An off-centre donor in a parabolic dot and a magnetic field

The confinement has ω_x = 2, ω_y = 2 and ω_z = 2, and B = 1 lies along z. In effective atomic units and without spin, H = ½(p + A)² + 2x² + 2y² + 2(z − 2)² − 1/r, with A = (−½y, ½x, 0). Enclose E, the lowest level with L_z = m = −1, in the 3D continuum.

Bounds, including intermediate ones, are rounded outwards (lower ones down, upper ones up), and each ε up to which W ≥ 0 is proved is rounded down. Gaps and percentages come from the printed numbers.

In this sector H = H₀ − 1/r with H₀ = ½p² + 2.125ρ² + 2z² − 8z + 7.5, where ρ² = x² + y². Its transverse frequency is 2.0616. Its spectrum in the sector starts at E₀ = 2·2.0616 + 0.5·2 − 0.5 ≈ 4.623.

Dropping the harmonic terms leaves the Coulomb level n = 2, so E ≥ −1/8 − 0.5. By the diamagnetic inequality, 0.205(p + A)² − 1/r ≥ −0.5/0.41. The rest of H is at least 3.6017, so E ≥ 2.3821. The tangent 2.125ρ² ≥ 1.996 − 0.46875/ρ² turns |m| = 1 into 0.25 and n into 1.25, so dropping the well in z, E ≥ 1.1760. Giving 0.1p² to the attraction puts its level n = 2 at −0.125/0.2. Then H₀ − 0.1p² starts at 5.1231·√0.8 − 0.5 ≥ 4.0822. Together, E ≥ 3.4572. From above, the trial function r e^(−λr) with nℓ = 2p has ⟨H⟩ = 0.5λ² − 0.5λ + 7.5 + 15.75/λ², and λ = 2.5 gives E ≤ 11.895.

To prove E ≥ ε, show that H − ε has no negative eigenvalue. For a share t of the kinetic energy, write H − ε = [t(p² + λ²)/2 − 1/r] + W. The bracket is diagonal in the Sturmians, which are Coulomb functions with the common exponent λ and ⟨1/r⟩ = 1. Its entries are tλn − 1, with n = radial nodes + ℓ + 1, so only the first few are negative. If W ≥ 0, then W ≥ WP(PWP)⁻¹PW for any projector P (Aronszajn), and with P on a few Sturmians that leaves a finite matrix. For one function φ, with w = ⟨s, Wφ⟩ on each Sturmian s, the determinant changes sign, so that one negative eigenvalue is lifted, if ⟨φ, Wφ⟩ + Σw²/(tλn − 1) < 0. Sturmians left out of a table have w = 0.

Take t = 0.121, λ = 3 and ε = 3.75. Then H₀ − 0.0605p² starts at 5.1231·√0.879 − 0.5 ≥ 4.3031. That is at least ε + tλ²/2 = 4.2945, so W ≥ 0. For the single Sturmian φ with nℓ = 2p,
  Wφ = [5.274/r − 0.75 + 2.125ρ² + 2z² − 8z]φ.
The table has each operator's element between s and φ at λ = 1. By scaling, w is their sum with the weights −0.75/3 = −0.25, 2.125/3³ ≈ 0.078704, 2/3³ ≈ 0.074074 and −8/3² ≈ −0.88889, plus 5.274 for s = φ.
s (nℓ) | overlap | ρ² | z² | z | w | tλn − 1 | w²/(tλn − 1)
2p | 2 | 12 | 3 | 0 | 5.941 | −0.274 | −128.8
3p | −1 | −18 | −9/2 | 0 | −1.500 | 0.089 | 25.28
3d | 0 | 0 | 0 | 3 | −2.667 | 0.089 | 79.92
4p | 0 | 18√10/5 | 9√10/10 | 0 | 1.107 | 0.452 | 2.711
4d | 0 | 0 | 0 | −√6/2 | 1.089 | 0.452 | 2.624
4f | 0 | −8√15/5 | 8√15/5 | 0 | −0.02869 | 0.452 | 0.0018
5p | 0 | −6√5/5 | −3√5/10 | 0 | −0.2609 | 0.815 | 0.08352
5f | 0 | 2√30/5 | −2√30/5 | 0 | 0.01014 | 0.815 | 1.3e-4
The last column and ⟨φ, Wφ⟩ = 5.941 add up to −12 < 0. That lifts the bracket's only negative entry, so E ≥ 3.75.

Now P takes all Sturmians with n ≤ N. The upper bound is Rayleigh–Ritz's in the same shells, with its own λ, and both are checked in interval arithmetic.
N | functions | λ | t | lower | upper | gap/binding | seconds, given λ
2 | 1 | 3 | 0.121 | 3.75 | 11.9 | 17 | 0.02
3 | 3 | 3 | 0.094 | 3.95 | 8.6 | 9.8 | 0.01
4 | 6 | 3.5 | 0.066 | 4.04 | 6.6 | 5.4 | 0.01
6 | 15 | 3.5 | 0.0573 | 4.123 | 4.87 | 1.6 | 0.02
8 | 28 | 4 | 0.0455 | 4.141 | 4.31 | 0.35 | 0.02
11 | 55 | 4 | 0.04503 | 4.1461 | 4.157 | 0.023 | 0.04
15 | 105 | 5 | 0.0316 | 4.146510 | 4.14672 | 4.4e-4 | 0.1
21 | 210 | 5 | 0.03159 | 4.1465897 | 4.14659754 | 1.6e-5 | 0.4
29 | 406 | 8 | 0.013 | 4.14659743690 | 4.14659743734 | 9.2e-10 | 0.5
With E₀ ≈ 4.623105625618, the binding energy obeys 0.47650818827 ≤ E₀ − E ≤ 0.47650818872, and relative gaps use its lower end. The earlier lower bounds fall short of the best upper one by 1000% (free atom), 370% (diamagnetic inequality), 623% (tangent), 145% (shared kinetic energy) and 83% (one-function projection).

Keeping only the lowest angular momenta, at N = 21 and the same λ, with t searched afresh:
max ℓ | its weight in ψ at N = 29 (uncertified) | lower | upper
1 | 0.0737 | 3.59 | 11.6
2 | 0.2092 | 3.85 | 8.3
3 | 0.2682 | 3.98 | 6.4
4 | 0.2195 | 4.08 | 5.3
5 | 0.1316 | 4.122 | 4.69

At N = 21 and λ = 5, a small t leaves more Sturmians with tλn < 1, and a large t makes W ≥ 0 fail sooner:
t | 1/(tλ) | W ≥ 0 is proved up to ε = | lower
0.003 | 66.7 | 4.5779 | none found
0.008 | 25.0 | 4.5025 | none found
0.02 | 10.0 | 4.3216 | 4.146578
0.03159 | 6.33 | 4.1466 | 4.1465897
0.063 | 3.17 | 3.6716 | 3.671

The best Ritz function's moments (uncertified), with the first trial's in brackets, are ⟨1/r⟩ ≈ 0.483 (1.25), ⟨ρ²⟩ ≈ 0.958 (0.960), ⟨z²⟩ ≈ 4.04 (0.240) and ⟨z⟩ ≈ 1.95 (0).

Other levels, bounded the same way:
sector | level | lower | upper | level − E ≥ | ≤
m = 0 | 1 | 2.55093 | 2.55094 | −1.59567 | −1.59565
m = −2 | 1 | 5.73494 | 5.73495 | 1.58834 | 1.58836
m = −3 | 1 | 7.31868 | 7.31869 | 3.17208 | 3.17210

The sector's lowest level of H + gz is concave in g, and its slope is the mean ⟨z⟩. So the chords between lower bounds at ±g and E ≤ 4.14659743734 enclose that mean.
g | lower at g | lower at −g | mean ≥ | ≤
2 | 7.51197181245 | −0.26453027830 | 1.68 | 2.21
0.2 | 4.53057535445 | 3.75216752001 | 1.919 | 1.973
0.02 | 4.18546596199 | 4.10762439255 | 1.9434 | 1.9487